Temple's inequality by Wick ordering in two dimensions

(a) A particle in two dimensions has H = −∇² + V with V = 2x⁴ + x³y/2 + y⁴/4 − x²y/10 + y² (ħ²/2m = 1). E₀ is its lowest energy. Enclose E₀ from the mean and variance of H in a Gaussian.
(b) As in (a), with V = 2x⁴ + x³y/2 + y⁴/4 − x²y/10 + 4y².

Bounds are rounded outwards (lower ones down, upper ones up), and energy variances are rounded up. Gaps and percentages come from the rounded numbers as printed.

(a) The ground state is unchanged by every reversal of coordinates that keeps V; let E₁ be the next such level. With V₀ = 16x²/9 + 16y²/9,
  V − V₀ = 2(x² + xy/8 − y²/16 − 73/144)² + (31/128)(2xy/31 + y² − 521/279)² + (27/124)(xy − 31x/135 + 58/81)² + (161/675)(x + 145/966)² − 38485/26082
V₀'s first such excited state is the one that grows as x times its Gaussian, at 4/3 + 4/3 + 8/3 = 16/3, so E₁ ≥ 16/3 − 38485/26082 > 19/5 = ρ. If E₁ ≥ ρ, then (H − E₀)(H − ρ) ≥ 0, so a state of mean energy η < ρ and variance σ² gives Temple's bounds η − σ²/(ρ − η) ≤ E₀ ≤ η.

If a Gaussian φ² gives x the variance α, the Wick powers :x²: = x² − α, :x³: = x³ − 3αx and :x⁴: = x⁴ − 6αx² + 3α² are orthogonal, with ⟨(:xⁿ:)²⟩ = n!αⁿ. Mixed powers are their products. In them, the constant term of Hφ/φ is η and the rest gives σ².

Take φ = e^(−x² − y²/2), with variances (1/4, 1/2). Then
  Hφ/φ = 2x⁴ + x³y/2 + y⁴/4 − x²y/10 − 4x² + 3
    = 2:x⁴: + (1/2):x³y: + (1/4):y⁴: − (1/10):x²y: − :x²: + (3/8):xy: + (3/4):y²: − (1/40):y: + 41/16
  σ² = 2²(3/32) + (1/2)²(3/64) + (1/4)²(3/2) + (1/10)²(1/16) + (1/8) + (3/8)²(1/8) + (3/4)²(1/2) + (1/40)²(1/2) ≤ 0.906
with 41% of that from :x⁴:. So η = 41/16 and E₀ ≥ 41/16 − 0.906/(19/5 − 41/16) = 24161/13200 > 1.830.

Take φ = e^(−x² − 2y²/3), with variances (1/4, 3/8). Then
  Hφ/φ = 2x⁴ + x³y/2 + y⁴/4 − x²y/10 − 4x² − 7y²/9 + 10/3
    = 2:x⁴: + (1/2):x³y: + (1/4):y⁴: − (1/10):x²y: − :x²: + (3/8):xy: − (31/144):y²: − (1/40):y: + 1937/768
  σ² = 2²(3/32) + (1/2)²(9/256) + (1/4)²(243/512) + (1/10)²(3/64) + (1/8) + (3/8)²(3/32) + (31/144)²(9/32) + (1/40)²(3/8) ≤ 0.566
with 66% of that from :x⁴:. So η = 1937/768 and E₀ ≥ 1937/768 − 0.566/(19/5 − 1937/768) > 2.079.

So 2.079 ≤ E₀ ≤ 2.523, a gap of 18% of the zero-point energy. Numerically (uncertified) E₀ ≈ 2.4743. On the same scale the lower bounds 1.830 and 2.079 miss it by 26% and 16%, and the upper bounds 2.563 and 2.523 by 3.6% and 2.0%.

(b) With V₀ = 9x²/4 + 4y²,
  V − V₀ = 2(x² + xy/8 − y²/16 − y/40 − 9/16)² + (31/128)(2xy/31 + y² − 2y/155 − 25/31)² + (27/124)(xy + 4y/135 + 19/27)² + (671/2700)(y − 95/671)² − 606/671
V₀'s first such excited state is the one that grows as x times its Gaussian, at 3/2 + 2 + 3 = 13/2, so E₁ ≥ 13/2 − 606/671 > 11/2 = ρ.

Take φ = e^(−x² − y²), with variances (1/4, 1/4). Then
  Hφ/φ = 2x⁴ + x³y/2 + y⁴/4 − x²y/10 − 4x² + 4
    = 2:x⁴: + (1/2):x³y: + (1/4):y⁴: − (1/10):x²y: − :x²: + (3/8):xy: + (3/8):y²: − (1/40):y: + 219/64
  σ² = 2²(3/32) + (1/2)²(3/128) + (1/4)²(3/32) + (1/10)²(1/32) + (1/8) + (3/8)²(1/16) + (3/8)²(1/8) + (1/40)²(1/4) ≤ 0.539
with 70% of that from :x⁴:. So η = 219/64 and E₀ ≥ 219/64 − 0.539/(11/2 − 219/64) > 3.162.

So 3.162 ≤ E₀ ≤ 3.422, a gap of 7.7% of the zero-point energy. Numerically (uncertified) E₀ ≈ 3.3789. On the same scale the lower bound misses it by 6.4%, and the upper by 1.3%.